A particle in a polyomino of 18 squares

· · A · ·
B · C D ·
E F G H I
J K L M N
O P Q · R

A to R are unit squares. Bound the lowest eigenvalue λ of the continuum −∇² in the lettered region, with ψ = 0 on its walls. Which shared edges matter most to the lower bound?

Bounds are rounded outwards (lower ones down, upper ones up). Gaps and losses come from the printed bounds.

Enlarging the region lowers λ, so the enclosing 5×5 box gives λ ≥ π²(1/25 + 1/25) ≥ 0.7895. Rounding it into a disc of the same area 18 also lowers it (Faber–Krahn), so λ ≥ 2.4048²π/18 ≥ 1.009. Along a wall-to-wall chord of length ℓ, the kinetic energy is at least π²/ℓ² per unit probability. Summed over the axis-parallel chords through a point, 1/ℓ² is 1/25 + 1/25 = 2/25 in G and L; 1/25 + 1/16 = 41/400 in E and J; 1/25 + 1/9 = 34/225 in F, H, I, K, M, N and Q; 1/16 + 1/9 = 25/144 in O; 1/9 + 1/9 = 2/9 in P; 1/25 + 1/4 = 29/100 in C; and no less in A, B, D and R. So λ ≥ 2π²/25 ≥ 0.7895.

The inscribed 3×3 rectangle EFGJKLOPQ gives λ ≤ 2π²/9 ≤ 2.194. A better trial state mixes the normalized ground states of three rectangles, each extended by zero: u₁ on EFGJKLOPQ (3×3, level 2.194), u₂ on EFGHIJKLMN (5×2, level 2.863) and u₃ on CDGHLM (2×3, level 3.565). Where they overlap, (∫uᵢuⱼ, ∫∇uᵢ·∇uⱼ) is (0.593, 0.886) for u₁u₂; (0.113, −0.384) for u₁u₃; (0.597, 0.892) for u₂u₃. These are rounded to the safe side, and ψ = 10u₁ + 3u₂ + 4u₃ has ∫ψ² ≥ 183.948 and ∫|∇ψ|² ≤ 346.055, so λ ≤ 1.882.

Hersch's method gives each shared edge its own number p, and adds p∫ψ² over that edge to the energy on one side and −p∫ψ² on the other, which changes nothing in total. Each square then separates into intervals with these Robin coefficients at their ends (∞ at walls), and λ is at least the lowest square's level. The table gives each interval's two coefficients and its ground state, with rounded constants and coordinates measured within the square, and adds up the exact levels, each rounded down.

square | x ends: ground state | y ends: ground state | level ≥
A | (∞, ∞): sin(πx) | (−2.9, ∞): sinh(2.88(1−y)) | 9.869 − 8.306 = 1.563
B | (∞, ∞): sin(πx) | (−2.9, ∞): sinh(2.88(1−y)) | 9.869 − 8.306 = 1.563
C | (∞, 0.33): sin(1.76x) | (−1.32, 2.9): sinh(1.23(1−y) + 0.45) | 3.085 − 1.519 = 1.566
D | (−0.33, ∞): sin(1.33(1−x)) | (−1.07, ∞): sinh(0.461(1−y)) | 1.761 − 0.213 = 1.548
E | (∞, −0.61): sin(1.04x) | (−0.52, 2.9): sin(0.692(1−y) + 0.23) | 1.082 + 0.479 = 1.561
F | (0.61, −0.54): sinh(0.504x + 1.2) | (−0.31, ∞): sin(1.34(1−y)) | −0.254 + 1.806 = 1.552
G | (0.54, 0.26): cos(0.857x − 0.56) | (−0.06, 1.32): cos(0.904y + 0.066) | 0.734 + 0.817 = 1.551
H | (−0.26, 1.5): sin(0.771(1−x) + 0.47) | (0.14, 1.07): cos(0.975y − 0.14) | 0.594 + 0.949 = 1.543
I | (−1.5, ∞): sinh(1.29(1−x)) | (0.4, ∞): sin(1.79(1−y)) | −1.659 + 3.206 = 1.547
J | (∞, −0.83): sin(0.702x) | (0.67, 0.52): cos(1.04y − 0.57) | 0.492 + 1.076 = 1.568
K | (0.83, 0): cos(0.802(1−x)) | (0.7, 0.31): cos(0.950y − 0.63) | 0.643 + 0.902 = 1.545
L | (0, 0.77): cos(0.779x) | (1.24, 0.06): cos(0.969y − 0.91) | 0.607 + 0.939 = 1.546
M | (−0.77, 0.7): cosh(0.789(1−x) + 1.4) | (∞, −0.14): sin(1.48y) | −0.623 + 2.179 = 1.556
N | (−0.7, ∞): sin(0.921(1−x)) | (2.9, −0.4): sin(0.845y + 0.28) | 0.847 + 0.714 = 1.561
O | (∞, −0.78): sin(0.795x) | (∞, −0.67): sin(0.963y) | 0.631 + 0.927 = 1.558
P | (0.78, 0.08): cos(0.842x − 0.75) | (∞, −0.7): sin(0.921y) | 0.708 + 0.847 = 1.555
Q | (−0.08, ∞): sin(1.52(1−x)) | (∞, −1.24): sinh(0.869y) | 2.304 − 0.756 = 1.548
R | (∞, ∞): sin(πx) | (∞, −2.9): sinh(2.88y) | 9.869 − 8.306 = 1.563

Hence λ ≥ 1.543, set by H. Subdividing tightens this. Each row below uses the optimal p on its grid for the lower bound, and Rayleigh–Ritz with piecewise biquadratic functions for the upper one. Graded parts grow as 1:3:5:… from both ends.

parts per side | numbers p | functions | lower | upper | gap/upper | time
1 | 24 | 49 | 1.550 | 1.707 | 9.2% | 10 ms
2 equal | 120 | 241 | 1.612 | 1.691 | 4.7% | 40 ms
4 equal | 528 | 1057 | 1.649 | 1.685 | 2.1% | 70 ms
8 equal | 2208 | 4417 | 1.667 | 1.683 | 0.95% | 0.3 s
8 graded | 2208 | 4417 | 1.6729 | 1.6814 | 0.51% | 0.3 s
16 graded | 9024 | 18049 | 1.6787 | 1.6812 | 0.15% | 1.5 s

The certificate's 1.543 closes 79% of the gap between Faber–Krahn's 1.009 and the upper bound 1.6812.

The undivided squares give 1.550 with optimal p. Here one edge at a time is held at p = 0, a plain Neumann cut, and the others are re-optimized.

edge | size of its best p | λ ≥ | loss
L–Q | 1.24 | 1.387 | 0.163
C–G | 1.32 | 1.393 | 0.157
H–I | 1.50 | 1.438 | 0.112
J–K | 0.84 | 1.448 | 0.102
L–M | 0.77 | 1.458 | 0.092
D–H | 1.07 | 1.462 | 0.088
K–P | 0.70 | 1.462 | 0.088
F–G | 0.54 | 1.492 | 0.058
F–K | 0.31 | 1.522 | 0.028
B–E | 2.90 | 1.526 | 0.024
O–P | 0.78 | 1.530 | 0.020
A–C | 2.90 | 1.531 | 0.019
E–F | 0.61 | 1.531 | 0.019
G–H | 0.26 | 1.532 | 0.018

No other edge costs more than the last row. The largest p, 2.90 at A–C (tied with two others), isn't the most needed: its two squares hold 1.8% of the best trial state, and those of L–Q hold 22%.